Forces and potentials from energy bounds for ¹Σg⁺, ³Σu⁺ and ¹Σu⁺ in Be₃¹⁰⁺ (line, R = 0.4 bohr)

Two electrons move in the continuum around fixed nuclei: Be(1), Be(2) and Be(3) lie on a line in that order, with spacing R, where R = 0.4. In atomic units Ĥ = h₁ + h₂ + 1/r₁₂, with h = −∇²/2 − 4/r_Be(1) − 4/r_Be(2) − 4/r_Be(3). Energies omit the nuclear repulsion, 2·16/0.4 + 16/0.8 = 100. The point group is D∞h, of whose rotations about the z axis only multiples of 45° are used to sort the states. In each of the sectors ¹Σg⁺ (totally symmetric), ³Σu⁺ (transforming like z) and ¹Σu⁺, the levels are E₀ ≤ E₁ ≤ …, with each multiplet counted once. What does an enclosure of E₀ prove about the exact state?

Bounds are rounded outwards (lower ones and ρ down, upper ones up), and the factor 2λ + 2c − s is rounded up. Relative widths come from the printed numbers.

Certified lower bounds on the levels of h include −27.785 (1σg), −20.083 (1σu), −12.546 (2σg) and −7.975 (2σu). Their sums bound the levels of Ĥ, as the repulsion is positive. Bazley's projection, 1/r₁₂ ≥ (Q r₁₂ Q)⁻¹ with Q spanned by the pairs of 27 orbitals, restores part of it:

sector | some low configurations without repulsion | Bazley's E₀ ≥ | Bazley's E₁ ≥
¹Σg⁺ | (1σg)² −55.570, 1σg 2σg −40.331, (1σu)² −40.166 | −52.914 | −38.635
³Σu⁺ | 1σg 1σu −47.868, 1σg 2σu −35.760, 1σu 2σg −32.629 | −46.209 | −34.770
¹Σu⁺ | 1σg 1σu −47.868, 1σg 2σu −35.760, 1σu 2σg −32.629 | −45.289 | −34.695

A normalized ψ of K correlated Gaussians has λ = ⟨Ĥ⟩ and r = (Ĥ − λ)ψ. Even with half its kinetic energy, h is certified to stay above −38. So with T the electrons' kinetic energy and any s > 0, Ĥ + c ≥ (T + s)/2 for c = 76 + s/2. Given ρ ≤ E₁ and μ ≥ ⟨r|(Ĥ + c)⁻¹|r⟩, the weighted Temple inequality bounds λ − E₀ by ε = μ(ρ + c)/(ρ − λ). Where Bazley's bound on E₀ is closer, ε is the distance to that. The part χ of ψ orthogonal to the exact state lies above ρ and has ⟨χ|Ĥ − E₀|χ⟩ ≤ ε, so ‖χ‖² ≤ b = ε/(ρ − λ) and ⟨χ|T|χ⟩ ≤ τ = 2ε + (2λ + 2c − s)b. By hydrogen's inequality ⟨χ|1/r|χ⟩ ≤ ‖χ‖‖∇χ‖, its 1/r₁₂ is at most √(bτ), and its Σ1/r over both electrons twice that. For an operator A ≥ 0, √⟨A⟩ obeys the triangle inequality, so the exact mean lies between the two values (√⟨ψ|A|ψ⟩ ± √⟨χ|A|χ⟩)², once the larger is divided by 1 − b. Each step is rounded outwards, with μ covering the rounding of λ, and each ± has one more unit in its last digit for the rounding of the root before it.

¹Σg⁺ has ρ = −38.64, s = 20 and c = 86. Some smaller bases give:

K | λ | μ | ε | b | τ | √(T in ψ) ± √τ | exact T
32 | −52.7411 | 0.00460 | 0.0155 | 0.00110 | 0.0822 | 4.729 ± 0.288 | [19.7, 25.2]
64 | −52.74266 | 0.000414 | 0.00140 | 9.93×10⁻⁵ | 0.00742 | 4.7291 ± 0.0863 | [21.5, 23.2]
128 | −52.7428030 | 2.64×10⁻⁵ | 0.0000887 | 6.29×10⁻⁶ | 0.000471 | 4.7291 ± 0.0219 | [22.15, 22.58]

At K = 256 (37 s), λ = −52.7428105 and μ = 3.70×10⁻⁶. Rounding up, ε = 0.0000125, b = 0.0000125/14.1028105 = 8.87×10⁻⁷, τ = 2·0.0000125 + 46.52·8.87×10⁻⁷ = 6.63×10⁻⁵ and √(bτ) = 7.67×10⁻⁶.

A | mean in ψ | its root ± √(bound in χ) | exact mean | relative width
T | 22.364345 | 4.72910 ± 0.00816 | [22.28, 22.45] | 0.76%
1/r₁₂ | 2.713791 | 1.64736 ± 0.00278 | [2.704, 2.723] | 0.70%
Σ1/r_Be(1) | 5.467779 | 2.33833 ± 0.00393 | [5.449, 5.487] | 0.69%
Σ1/r_Be(2) | 8.519679 | 2.91885 ± 0.00393 | [8.496, 8.543] | 0.55%

³Σu⁺ has ρ = −34.77, s = 20 and c = 86. Some smaller bases give:

K | λ | μ | ε | b | τ | √(T in ψ) ± √τ | exact T
32 | −46.1815 | 0.00425 | 0.0191 | 0.00168 | 0.139 | 5.100 ± 0.374 | [22.3, 30.1]
64 | −46.18303 | 0.000303 | 0.00137 | 0.000121 | 0.00996 | 5.1005 ± 0.0999 | [25.0, 27.1]
128 | −46.183130 | 2.30×10⁻⁵ | 0.000104 | 9.12×10⁻⁶ | 0.000752 | 5.1005 ± 0.0276 | [25.73, 26.30]

At K = 256 (41 s), λ = −46.1831380 and μ = 3.48×10⁻⁶. Rounding up, ε = 0.0000157, b = 0.0000157/11.4131380 = 1.38×10⁻⁶, τ = 2·0.0000157 + 59.64·1.38×10⁻⁶ = 0.000114 and √(bτ) = 1.26×10⁻⁵.

A | mean in ψ | its root ± √(bound in χ) | exact mean | relative width
T | 26.01536 | 5.1005 ± 0.0108 | [25.90, 26.13] | 0.88%
1/r₁₂ | 1.655301 | 1.28659 ± 0.00356 | [1.646, 1.665] | 1.1%
Σ1/r_Be(1) | 5.898453 | 2.42867 ± 0.00503 | [5.874, 5.923] | 0.83%
Σ1/r_Be(2) | 6.666544 | 2.58197 ± 0.00503 | [6.640, 6.693] | 0.80%

¹Σu⁺ has ρ = −34.7, s = 20 and c = 86. Some smaller bases give:

K | λ | μ | ε | b | τ | √(T in ψ) ± √τ | exact T
32 | −45.0990 | 0.00573 | 0.0283 | 0.00273 | 0.226 | 5.040 ± 0.477 | [20.8, 30.6]
64 | −45.10107 | 0.000513 | 0.00254 | 0.000245 | 0.0203 | 5.040 ± 0.144 | [23.9, 26.9]
128 | −45.101242 | 3.88×10⁻⁵ | 0.000192 | 1.85×10⁻⁵ | 0.00153 | 5.0400 ± 0.0393 | [25.00, 25.80]

At K = 256 (39 s), λ = −45.1012544 and μ = 4.32×10⁻⁶. Rounding up, ε = 0.0000214, b = 0.0000214/10.4012544 = 2.06×10⁻⁶, τ = 2·0.0000214 + 61.80·2.06×10⁻⁶ = 0.000171 and √(bτ) = 1.88×10⁻⁵.

A | mean in ψ | its root ± √(bound in χ) | exact mean | relative width
T | 25.40113 | 5.0400 ± 0.0132 | [25.26, 25.54] | 1.1%
1/r₁₂ | 2.657814 | 1.63028 ± 0.00435 | [2.643, 2.673] | 1.1%
Σ1/r_Be(1) | 5.752708 | 2.39848 ± 0.00615 | [5.723, 5.783] | 1.0%
Σ1/r_Be(2) | 6.784633 | 2.60473 ± 0.00615 | [6.752, 6.817] | 0.96%

The total energy E is E₀ ∈ [λ − ε, λ] plus the centres' own 100. The virial theorem gives the force on a uniform stretch, −R dE/dR = E + ⟨T⟩:

state | E | E + ⟨T⟩ | dE/dR | the frame tends to
¹Σg⁺ | [47.2571, 47.2572] | [69.5371, 69.7072] | [−174.27, −173.84] | expand
³Σu⁺ | [53.8168, 53.8169] | [79.7168, 79.9469] | [−199.87, −199.29] | expand
¹Σu⁺ | [54.8987, 54.8988] | [80.1587, 80.4388] | [−201.10, −200.39] | expand

The exact means are ordered as follows.
T: ¹Σg⁺ < ¹Σu⁺ < ³Σu⁺
1/r₁₂: ³Σu⁺ < ¹Σu⁺ < ¹Σg⁺
Σ1/r_Be(1): ¹Σg⁺ < ¹Σu⁺ < ³Σu⁺
Σ1/r_Be(2): ³Σu⁺ < ¹Σu⁺ < ¹Σg⁺